Is there a complete gap above band 2 of a rectangular lattice with plane group p2mg?

An atom in the infinite continuum has H = −∇² + V with

V = 2 sin x sin y − 1.5 cos 2x cos y.

The coordinates are the phases bᵢ·r of the cell's reciprocal basis, so ∇² = ∂x² + 0.75∂y², with energies in units of ħ²b₁²/2m. Reciprocal vectors G = (h, j) have integer entries, and |G|² = h² + 0.75j². Bound Δ = min E₃(k) − max E₂(k), over the whole Brillouin zone of the primitive cell.

Bounds are rounded outwards (lower ones down, upper ones up), and squared distances are rounded up. Percentages and bounds on Δ come from the printed numbers, unless marked “before rounding” or “by slope”.

Term by term V ≥ −(2×1 + 1.5×1) = −3.5, and subdividing the cell proves V ≥ v = −2.51. Treated as separate oscillators (uncertified), the wells give Δ ≈ 0.77.

well at (in units of π) | per primitive cell | V | curvatures κ | quanta √(2κ) | lowest level
(1/2, 1.30) | 2 | −2.50 | 1.88, 5.20 | 1.94, 3.22 | 0.08
(0, 0) | 2 | −1.50 | 0.572, 6.55 | 1.07, 3.62 | 0.85

Symmetry and time reversal leave 1/4 of the zone, a quadrilateral with corners Γ = (0, 0), Y = (0, 1/2), X = (1/2, 0) and S = (1/2, 1/2), where |k|² ≤ 7/16. Plane waves up to a cutoff give upper bounds. On the rest H(k) ≥ d(G) = (|G| − |k|max)² − 2.51. If every d exceeds 0.6, subtracting Σ V|G⟩⟨G|V/(d − 0.6) over them (Schur) gives a lower matrix, whose levels below 0.6 are lower bounds at every k. Where a coarse search puts the edges, the two matrices give:

G² up to | waves | least d | E₂ at Γ | E₃ at (2/5, 1/2)
3 | 11 | (√4 − 0.661)² − 2.51 ≈ −0.7 | ≤ −0.204, no lower bound | ≤ 0.596, no lower bound
6.75 | 23 | (√7 − 0.661)² − 2.51 ≈ 1.4 | [−0.673, −0.310] | [0.224, 0.438]
13 | 51 | (√15.75 − 0.661)² − 2.51 ≈ 8.4 | [−0.3567, −0.3553] | [0.3910, 0.3945]
27 | 95 | (√27.75 − 0.661)² − 2.51 ≈ 18.7 | [−0.356080, −0.356072] | [0.392266, 0.392301]

With 95 waves, the symmetry points and corners show that Δ ≤ 0.393 + 0.357 = 0.75:

k | levels for V = 0 | lower bands, roughly | E₂ | E₃
Γ | 0, 3/4 (×2) | −0.60 | [−0.357, −0.356] | [0.392, 0.393]
Y | 3/16 (×2), 19/16 (×4) | −0.50 | [−0.493, −0.492] | [0.478, 0.479]
X | 1/4 (×2), 1 (×4) | −0.49 | [−0.488, −0.487] | [0.531, 0.532]
S | 7/16 (×4) | −0.48 | [−0.478, −0.477] | [0.393, 0.394]

In between, use that H(k) − |k|² is affine in k. Cut the domain into six cells and freeze the two lowest states of each centre. Their top Ritz value is at least E₂ and convex in k, so the corners prove E₂ ≤ −0.303:

corners | top Ritz value there
Γ, (0, 1/4), (1/4, 1/4) | −0.306, −0.383, −0.383
Γ, (1/4, 0), (1/4, 1/4) | −0.303, −0.374, −0.386
(0, 1/4), Y, (1/4, 1/4) | −0.390, −0.465, −0.375
(1/4, 0), X, (1/4, 1/4) | −0.381, −0.446, −0.376
(1/4, 1/4), Y, S | −0.399, −0.417, −0.390
(1/4, 1/4), X, S | −0.389, −0.417, −0.405

For E₃, cut the domain afresh, and in each cell add to the lower matrix a large multiple of the projector on the centre's two lowest states. That has rank two, so the least eigenvalue μ is still at most E₃. For any point c, μ − |k − c|² is concave in k, so its least value at the corners bounds the whole cell. With rounded entries this gives E₃ ≥ 0.322:

corners | μ there | c | squared distance to c | least difference
Γ, (0, 1/4), (1/4, 1/4) | 0.355, 0.425, 0.412 | (0.06, 0.06) | 0.007, 0.031, 0.064 | 0.348
Γ, X, (1/4, 1/4) | 0.382, 0.498, 0.387 | (0.13, 0.1) | 0.025, 0.145, 0.032 | 0.353
(0, 1/4), Y, (1/4, 1/4) | 0.428, 0.459, 0.384 | (0.21, 0.29) | 0.046, 0.078, 0.003 | 0.381
(1/4, 1/4), Y, (1/4, 1/2) | 0.376, 0.472, 0.418 | (0.23, 0.27) | 0.001, 0.093, 0.041 | 0.375
(1/4, 1/4), (1/4, 1/2), S | 0.403, 0.415, 0.353 | (0.43, 0.43) | 0.057, 0.037, 0.009 | 0.344
(1/4, 1/4), X, S | 0.400, 0.485, 0.330 | (0.46, 0.46) | 0.078, 0.161, 0.003 | 0.322

Conversely, E₂ ≥ −0.35608 at Γ and E₃ ≤ 0.38997 at about (0.445, 0.500), found by the bisection below, so Δ ≤ 0.74605. The slack is the distance to that, as a share of its size. Now bisect the worst cell repeatedly, each half keeping its parent's bound if that is better. Here the corner values and distances aren't rounded. For comparison, the last column uses only that √(E + 2.51) has slope at most 1 in k, with at least as many cells.

cells | max E₂ ≤ | min E₃ ≥ | Δ ≥ | slack | time | Δ ≥, by slope
2 + 2 | −0.187 | 0.172 | 0.359 | 52% | 22 ms | −1.431
6 + 6 | −0.303 | 0.326 | 0.629 | 16% | 91 ms | −0.636
24 + 24 | −0.3559 | 0.3869 | 0.7428 | 0.44% | 0.4 s | 0.090
24 + 100 | −0.35595 | 0.38992 | 0.74587 | 0.024% | 1.2 s | 0.466

So 0.74587 ≤ Δ ≤ 0.74605, and the gap is complete. Before rounding, the cutoff's uncertainty in the two levels behind the upper bound makes up 27% of this interval. Discarding the cells whose bounds rule them out puts the maximum within 0.016 of Γ and the minimum within 0.019 of (0.445, 0.5), up to symmetry, so the gap is indirect. The oscillator estimate is about 1.0 times the gap.

The same proof at other depths gives:

V scaled by | max E₂ | min E₃ | Δ
0.25 | [0.579, 0.581] | [0.528, 0.529] | [−0.053, −0.050]
0.5 | [0.297, 0.298] | [0.549, 0.550] | [0.251, 0.253]
0.75 | [−0.018, −0.017] | [0.499, 0.500] | [0.516, 0.518]
1 | [−0.35608, −0.35595] | [0.38992, 0.38997] | [0.74587, 0.74605]

The gap opens between 0.25 and 0.5 times this depth.